Classical spins with Kitaev and Dzyaloshinskii–Moriya terms on the sodalite net, with J₁, K₁ and D₁

The infinite sodalite net has sites (2,1,0), (1,2,0), (2,0,1), (0,2,1), (1,0,2), (0,1,2), repeated with periods (2,2,2), (2,−2,2) and (−2,2,2), with metric R² = x² + y² + z². Each site has a classical unit vector S in three dimensions, and each pair of class 1 has the energy J₁ S·S′ + K₁ S_γS′_γ + D₁ n·(S×S′). For the separation (x, y, z) from S to S′, n is the shortest integer vector along it, and γ is the axis on which n vanishes.

class | R² | example | pairs per site
1 | 2 | (2,1,0) to (1,2,0) | 2

Bound the ground-state energy per site, E₀, for (J₁, K₁, D₁) = (−5, −3, −5), (−2, 3, 4), (3, 5, 5) and (6, 5, 1).

Decimal bounds, including those on singular values, are rounded outwards (lower ones down, upper ones up). Gaps come from the printed bounds.

The Luttinger–Tisza method relaxes |S| = 1 on every site to ⟨|S|²⟩ = 1 on average. The energy is then a quadratic form in Fourier modes, so E₀ ≥ min λ(k), where λ is the lowest eigenvalue of Λ = ½ Σ M e^(ik·r), summed over the separations r from one sublattice to another, with M the matrix of a bond S·MS′. Here k·r = ux + vy + wz, and the sublattices are those of (0,1,2), (0,2,1), (1,0,2), (1,2,0), (2,0,1) and (2,1,0). The entries of Λ are too long to list.

Symmetric points of the zone, with some exact eigenvalues, are:
k₁ = (0°, 0°, 0°): 0 (×3), and 15 more
k₂ = (90°, 0°, 0°): 0 (×3), and 15 more
k₃ = (45°, 45°, 0°)
k₄ = (45°, 45°, 45°): −J₁ − D₁ (×3), −J₁ − K₁, J₁ − D₁ (×3), D₁ − J₁ (×3), J₁ + K₁, J₁ + D₁ (×3), and four more

For (−5, −3, −5), the largest singular value of M is at most 11.105 in class 1, so term by term E₀ ≥ −2·11.105 ≥ −22.21.
In floating point, λ = −12.1990, −10.9417, −15.7006, −16.6603 at the symmetric points. The least found is −16.6603, at k₄. A grid of N steps along each reciprocal period misses at most B(2π/N)²/8, where B sums bounds on Λ's second derivatives in those phases. With B = 69/8, the grids N = 8, 64, 8192 (refined only where needed, in interval arithmetic) each have the least λ = −16.66025, and so prove E₀ ≥ −17.33, −16.671, −16.6603, in 4 s.
Noncoplanar spins, optimized in the 24-site cell with periods (2,2,2), (4,0,−4), (−2,6,−2) (directions not listed), have energies per site, coupling by coupling, of (−6.08671, −2.78337, −6.64768) and E ≤ −15.5177. So −16.6603 ≤ E₀ ≤ −15.5177. Relative to the size of the upper bound, the gaps were 43% (terms) and 7.4% (Luttinger–Tisza).

For (−2, 3, 4), the largest singular value of M is at most 7.179 in class 1, so term by term E₀ ≥ −2·7.179 ≥ −14.36.
Here λ = −5.8008, −8.7025, −8.0130, −7.9282 at the symmetric points. The least found is −8.7134, at k = (87.2°, 2.8°, 2.8°). With B = 9/2, the grids N = 8, 64, 8192 have the least λ = −8.7025, −8.7134, −8.7134, and so prove E₀ ≥ −9.05, −8.7189, −8.7135, in 30 s. The eigenvector there would need |S|² = (1.35, 0.65, 1.35, 0.65, 1.35, 0.65) on the sublattices.
Noncoplanar spins, optimized in the 12-site cell with periods (4,0,0), (0,4,0), (0,0,4) (directions not listed), have energies (−1.17196, −0.85049, −6.68003) and E ≤ −8.7024. So −8.7135 ≤ E₀ ≤ −8.7024. The gaps were 65% (terms) and 0.13% (Luttinger–Tisza).

For (3, 5, 5), the largest singular value of M is at most 11.459 in class 1, so term by term E₀ ≥ −2·11.459 ≥ −22.92.
Here λ = −10.4031, −10.5125, −15.5297, −16.6603 at the symmetric points. The least found is −16.6603, at k₄. With B = 33/4, the grids N = 8, 64, 8192 each have the least λ = −16.66025, and so prove E₀ ≥ −17.30, −16.6702, −16.6603, in 4 s.
Noncoplanar spins, optimized in the 24-site cell with periods (4,4,0), (4,0,4), (0,4,4) (directions not listed), have energies (−2.85130, −4.75216, −7.68921) and E ≤ −15.2926. So −16.6603 ≤ E₀ ≤ −15.2926. The gaps were 50% (terms) and 8.9% (Luttinger–Tisza).

For (6, 5, 1), the largest singular value of M is at most 11.117 in class 1, so term by term E₀ ≥ −2·11.117 ≥ −22.24.
Here λ = −11.0902, −15.6145, −13.3073, −12.7321 at the symmetric points. The least found is −15.7290, at k = (84.7°, 5.3°, 5.3°). With B = 99/16, the grids N = 8, 64, 8192 have the least λ = −15.6575, −15.7285, −15.7290, and so prove E₀ ≥ −16.14, −15.7360, −15.7291, in 20 s. The eigenvector there is elliptical, with axis ratio 0.78 on the first sublattice.
Noncoplanar spins, optimized in the 12-site cell with periods (4,0,0), (0,4,0), (0,0,4) (directions not listed), have energies (−11.7515, −3.8597, −0.0012) and E ≤ −15.6124. So −15.7291 ≤ E₀ ≤ −15.6124. The gaps were 42% (terms) and 0.75% (Luttinger–Tisza).